A particle in a decomino with three partitions

· · A ·
B C D E
F G H ·
· I J ·

A to J are unit squares. Walls of zero thickness stand between C and D, between C and G and between H and J. Bound the lowest eigenvalue λ of the continuum −∇² in the lettered region, with ψ = 0 on its walls. Where is the coarse lower bound's slack?

Bounds are rounded outwards (lower ones down, upper ones up). Gaps come from the printed bounds.

Enlarging the region lowers λ, so the enclosing 4×4 box gives λ ≥ π²(1/16 + 1/16) ≥ 1.233. Rounding it into a disc of the same area 10 also lowers it (Faber–Krahn), so λ ≥ 2.4048²π/10 ≥ 1.816. Along a wall-to-wall chord of length ℓ, the kinetic energy is at least π²/ℓ² per unit probability. Summed over the axis-parallel chords through a point, 1/ℓ² is 1/9 + 1/9 = 2/9 in H; 1/9 + 1/4 = 13/36 in D, F and G; 1/4 + 1/4 = 1/2 in B and I; 1/9 + 1 = 10/9 in A; 1/4 + 1 = 5/4 in C, E and J. So λ ≥ 2π²/9 ≥ 2.193.

The inscribed 1×3 rectangle ADH gives λ ≤ 10π²/9 ≤ 10.97. A better trial state mixes the normalized ground states of four rectangles, each extended by zero: u₁ on ADH (1×3, level 10.97), u₂ on FGH (3×1, level 10.97), u₃ on DE (2×1, level 12.34) and u₄ on GI (1×2, level 12.34). Where they overlap, (∫uᵢuⱼ, ∫∇uᵢ·∇uⱼ) is (0.128, 0.282) for u₁u₂; (0.429, 1.54) for u₁u₃ and u₂u₄. These are rounded to the safe side, and ψ = 5u₁ + 5u₂ + 3u₃ + 3u₄ has ∫ψ² ≥ 100.14 and ∫|∇ψ|² ≤ 877.12, so λ ≤ 8.759.

Hersch's method gives each shared edge its own number p, and adds p∫ψ² over that edge to the energy on one side and −p∫ψ² on the other, which changes nothing in total. Each square then separates into intervals with these Robin coefficients at their ends (∞ at walls), and λ is at least the lowest square's level. The table gives each interval's two coefficients and its ground state, with rounded constants and coordinates measured within the square, and adds up the exact levels, each rounded down.

square | x ends: ground state | y ends: ground state | level ≥
A | (∞, ∞): sin(πx) | (−2.2, ∞): sinh(2.14(1−y)) | 9.86 − 4.58 = 5.28
B | (∞, 2.2): sin(2.33x) | (−1, ∞): (1−y) | 5.41
C | (−2.2, ∞): sinh(2.14(1−x)) | (∞, ∞): sin(πy) | −4.58 + 9.86 = 5.28
D | (∞, 2.2): sin(2.33x) | (−0.8, 2.2): sinh(0.497(1−y) + 0.23) | 5.41 − 0.25 = 5.16
E | (−2.2, ∞): sinh(2.14(1−x)) | (∞, ∞): sin(πy) | −4.58 + 9.86 = 5.28
F | (∞, −0.6): sin(1.05x) | (∞, 1): sin(2.03y) | 1.10 + 4.11 = 5.21
G | (0.6, 0.5): cos(1.00x − 0.54) | (1, ∞): sin(2.03(1−y)) | 1.00 + 4.11 = 5.11
H | (−0.5, ∞): sin(1.17(1−x)) | (∞, 0.8): sin(1.96y) | 1.35 + 3.83 = 5.18
I | (∞, 2.2): sin(2.33x) | (∞, −1): y | 5.41
J | (−2.2, ∞): sinh(2.14(1−x)) | (∞, ∞): sin(πy) | −4.58 + 9.86 = 5.28

Hence λ ≥ 5.11, set by G. Subdividing tightens this. Each row below uses the optimal p on its grid for the lower bound, and Rayleigh–Ritz with piecewise biquadratic functions for the upper one. Graded parts grow as 1:3:5:… from both ends.

parts per side | numbers p | functions | lower | upper | gap/upper | time
1 | 9 | 19 | 5.22 | 7.23 | 28% | 8 ms
2 equal | 58 | 117 | 5.86 | 7.05 | 17% | 20 ms
4 equal | 276 | 553 | 6.31 | 6.93 | 8.9% | 20 ms
8 equal | 1192 | 2385 | 6.56 | 6.87 | 4.5% | 70 ms
8 graded | 1192 | 2385 | 6.68 | 6.83 | 2.2% | 80 ms
16 graded | 4944 | 9889 | 6.775 | 6.818 | 0.63% | 0.5 s

The certificate's 5.11 closes 63% of the gap between the chords' 2.193 and the upper bound 6.818.

With undivided squares, the best p makes all 10 levels equal, and their Lagrange multipliers act as probabilities. On the best trial state the 10 inequalities have a total slack of 6.818 − 5.22 ≈ 1.6. The shares, uncertified, are:

square | multiplier | trial probability | slack
G | 38.3% | 42.3% | 34.7%
I | 16.3% | 15.9% | 12.7%
H | 14.0% | 14.0% | 22.5%
F | 11.5% | 11.9% | 14.5%
D | 9.1% | 7.8% | 7.9%
B | 4.9% | 3.9% | 2.8%
J | 3.0% | 2.0% | 3.1%
E | 1.6% | 1.1% | 0.5%
C | 0.9% | 0.6% | 1.1%
A | 0.4% | 0.5% | 0.2%